Is the ground state in a magnetic field rotationally symmetric?

(a) A particle in the plane has H = −∇² − BL + B²r²/4 + v, with L its angular momentum, B = 6 and v = r⁶ − 8r². Let E(m) be its lowest energy with L = m. Without a field the ground state has m = 0. Prove or refute that it still has.
(b) As in (a), with v = 2r⁶ − 8r².

Bounds are rounded outwards (lower ones down, upper ones up). Differences and percentages come from the rounded numbers as printed.

(a) For ψ = rᵐe^(imθ)f(r) with m ≥ 0, f is a radial function in 2m + 2 dimensions with V = v + B²r²/4 − mB, and E(−m) = E(m) + 2mB.

For m = 3, V = r⁶ + r² − 18. The state f = e^(−ar²/2) has ⟨rⁿ⁺²⟩/⟨rⁿ⟩ = (n + 8)/(2a), and kinetic energy 4a. So ⟨H⟩ = 4a + 120/a³ + 4/a − 18, which has a minimum near a = 3.16, and a = 3 gives E(3) ≤ 12 + 40/9 + 4/3 − 18 = −2/9 < −0.22.

For m = 0, V = r⁶ + r². For real W(r), integrating ‖ψ′ + Wψ‖² by parts gives H = A†A + U, with A = d/dr + W and U = V + div W − W², where div W = W′ + W/r (it is enough to treat ψ that vanish near r = 0). As A†A ≥ 0, E(0) ≥ inf U, and a number lies under U if the difference can be written with no negative term. With W = ar, U = r⁶ + (1 − a²)r² + 2a, and inf U is largest near a = 1.52. For W = 3r/2,
  div W = 3 and W² = 9r²/4
  U = r⁶ − 5r²/4 + 3
  U − 39/16 = r⁶ − 5r²/4 + 9/16 = r²(r² − 1/2)² + (r² − 3/4)² ≥ 0
so E(0) ≥ 39/16 > 2.43.

So the claim is false. Uncertified, the levels for m = 0 to 5 are 3.122, 1.150, −0.063, −0.613, −0.568 and 0.019. The proved E(0) − E(3) ≥ 2.43 + 0.22 = 2.65 is 71% of the numerical difference.

(b) For m = 2, V = 2r⁶ + r² − 12. The state f = e^(−ar²/2) has ⟨rⁿ⁺²⟩/⟨rⁿ⟩ = (n + 6)/(2a), and kinetic energy 3a. So ⟨H⟩ = 3a + 120/a³ + 3/a − 12, which has a minimum near a = 3.39, and a = 7/2 gives E(2) ≤ 21/2 + 960/343 + 6/7 − 12 = 1479/686 < 2.16.

For m = 0, V = 2r⁶ + r². With W = ar, U = 2r⁶ + (1 − a²)r² + 2a, and inf U is largest near a = 1.73. For W = 2r,
  div W = 4 and W² = 4r²
  U = 2r⁶ − 3r² + 4
  U − 5/2 = 2r⁶ − 3r² + 3/2 = 2r²(r² − 3/4)² + 3(r² − 11/16)² + 21/256 ≥ 0
so E(0) ≥ 5/2 = 2.5.

So the claim is false. Uncertified, the levels for m = 0 to 4 are 3.539, 2.212, 1.813, 2.217 and 3.337. The proved E(0) − E(2) ≥ 2.5 − 2.16 = 0.34 is 20% of the numerical difference.